The order of the levels of a model metal cluster of 58 electrons with a flat centre

In the continuum in three dimensions, H = −½∇² + V(r) in atomic units, with V(r) = −0.22/(1 + e^((r − 15)/0.8)). The parameters are round model values. A level's label starts with its number of radial nodes plus one. In what order do the bound levels come, as 58 spin-½ particles fill them, and how short a proof does each step have?

Bounds are rounded outwards (lower ones down, upper ones up), and each staircase's heights away from the curve that it bounds, sometimes with an extra margin. Gaps between levels come from the printed numbers.

At a fixed energy ε, the reduced radial function obeys w″ = Qw, with Q = ℓ(ℓ + 1)/r² + 2(V − ε). By Sturm's theorem its zeros count the sector's levels below ε, and raising Q can only remove zeros. So a staircase above Q can prove that one level is below ε, and a staircase below Q that the next is above. The table lists consecutive levels from a validated integration, with the running number of states. It then gives the gap to the next level, between the middles of their intervals and relative to the lower one's binding energy, a separating ε, and the fewest steps found for the two staircases, with at most 60 each and round radii.

level | E between | states | gap | ε | steps
1s | −0.1998 and −0.1997 | 2 | 10% | −0.194 | 3 + 2
1p | −0.1790 and −0.1789 | 8 | 14% | −0.17 | 10 + 4
1d | −0.1534 and −0.1533 | 18 | 7.2% | −0.146 | 15 + 9
2s | −0.1423 and −0.1422 | 20 | 13% | −0.137 | 8 + 6
1f | −0.1233 and −0.1232 | 34 | 14% | −0.114 | 15 + 18
2p | −0.1055 and −0.1054 | 40 | 16% | −0.097 | 23 + 14
1g | −0.08909 and −0.08908 | 58 | 26% | −0.077 | 13 + 17
2d | −0.06562 and −0.06561 | 68 | 12% | – | none found
3s | −0.05752 and −0.05751 | 70 | 11% | – | none found
1h | −0.05125 and −0.05124 | 92 | – | – | –
In this model the 58 particles close the 1g shell, at least 0.0234 below 2d.

Two of these pairs of staircases are written out below. On a step of height ±k², let a be k times its length. Then y = w′/w becomes k(y + k tanh a)/(k + y tanh a) for +k², and k(y − k tan a)/(k + y tan a) for −k². w starts at zero, and the last step adds a zero if it's entered with y < −k. A wall is an infinitely high step, which starts w at zero or ends the count. Each row gives the radius where a step ends, its height (proved in interval arithmetic), a, the new y and the zeros so far. The proof itself uses unrounded a and y.

For 1d < −0.146, Q = 6/r² + 0.292 − 0.44/(1 + e^(1.25(r − 15))), and a staircase above Q must give at least one zero:
r | height | a | y | zeros
2.85 | wall | – | ∞ | 0
4.5 | 0.5907 | 1.268 | 0.9007 | 0
5.7 | 0.1483 | 0.4621 | 0.5309 | 0
6.7 | 0.0367 | 0.1916 | 0.3720 | 0
7.6 | −0.0143 | 0.1076 | 0.2688 | 0
8.5 | −0.044 | 0.1888 | 0.1837 | 0
9.5 | −0.0648 | 0.2546 | 0.09890 | 0
10.5 | −0.081 | 0.2846 | 0.01420 | 0
12.5 | −0.091 | 0.6033 | −0.1876 | 0
13 | −0.0791 | 0.1406 | −0.2511 | 0
13.5 | −0.0565 | 0.1188 | −0.3198 | 0
14 | −0.0193 | 0.06946 | −0.3923 | 0
14.5 | 0.034 | 0.09220 | −0.4666 | 0
15.5 | 0.1636 | 0.4045 | −0.5589 | 0
∞ | 0.3063 | – | k ≈ 0.5534 | 1

For 2s > −0.146, Q = 0.292 − 0.44/(1 + e^(1.25r − 18.75)), and a staircase below Q must give at most one zero:
r | height | a | y | zeros
12 | −0.149 | 4.632 | 0.03107 | 1
13 | −0.138 | 0.3715 | −0.1101 | 1
13.5 | −0.115 | 0.1696 | −0.1780 | 1
14 | −0.09 | 0.1500 | −0.2454 | 1
14.5 | −0.051 | 0.1129 | −0.3090 | 1
15 | 0.005 | 0.03536 | −0.3625 | 1
15.5 | 0.071 | 0.1332 | −0.3992 | 1
16.5 | 0.138 | 0.3715 | −0.4322 | 1
∞ | 0.233 | – | k ≈ 0.4827 | 1

For 1g < −0.077, Q = 20/r² + 0.154 − 0.44/(1 + e^(1.25(r − 15))), and a staircase above Q must give at least one zero:
r | height | a | y | zeros
4.7 | wall | – | ∞ | 0
6.5 | 0.62 | 1.417 | 0.8857 | 0
7.6 | 0.188 | 0.4769 | 0.5655 | 0
8.5 | 0.061 | 0.2223 | 0.4128 | 0
9.3 | −0.009 | 0.07589 | 0.3048 | 0
10 | −0.054 | 0.1627 | 0.2194 | 0
11 | −0.085 | 0.2915 | 0.1076 | 0
13.5 | −0.117 | 0.8551 | −0.2099 | 0
14 | −0.085 | 0.1458 | −0.2825 | 0
14.5 | −0.037 | 0.09618 | −0.3508 | 0
15 | 0.023 | 0.07583 | −0.4114 | 0
16 | 0.135 | 0.3674 | −0.4654 | 0
∞ | 0.207 | – | k ≈ 0.4550 | 1

For 2d > −0.077, Q = 6/r² + 0.154 − 0.44/(1 + e^(1.25(r − 15))), and a staircase below Q must give at most one zero:
r | height | a | y | zeros
2.6 | 0.601 | 2.016 | 0.8033 | 0
3.5 | 0.203 | 0.4055 | 0.5793 | 0
4.2 | 0.054 | 0.1627 | 0.4399 | 0
4.9 | −0.037 | 0.1346 | 0.3160 | 0
5.6 | −0.095 | 0.2158 | 0.2028 | 0
6.3 | −0.135 | 0.2572 | 0.09274 | 0
7.1 | −0.167 | 0.3269 | −0.04256 | 0
7.9 | −0.19 | 0.3487 | −0.2084 | 0
9 | −0.212 | 0.5065 | −0.6194 | 0
13.5 | −0.236 | 2.186 | 0.02421 | 1
14 | −0.195 | 0.2208 | −0.07399 | 1
14.5 | −0.158 | 0.1987 | −0.1600 | 1
15 | −0.105 | 0.1620 | −0.2317 | 1
15.5 | −0.04 | 0.1000 | −0.2849 | 1
16 | 0.025 | 0.07906 | −0.3176 | 1
17 | 0.079 | 0.2811 | −0.3484 | 1
∞ | 0.141 | – | k ≈ 0.3755 | 1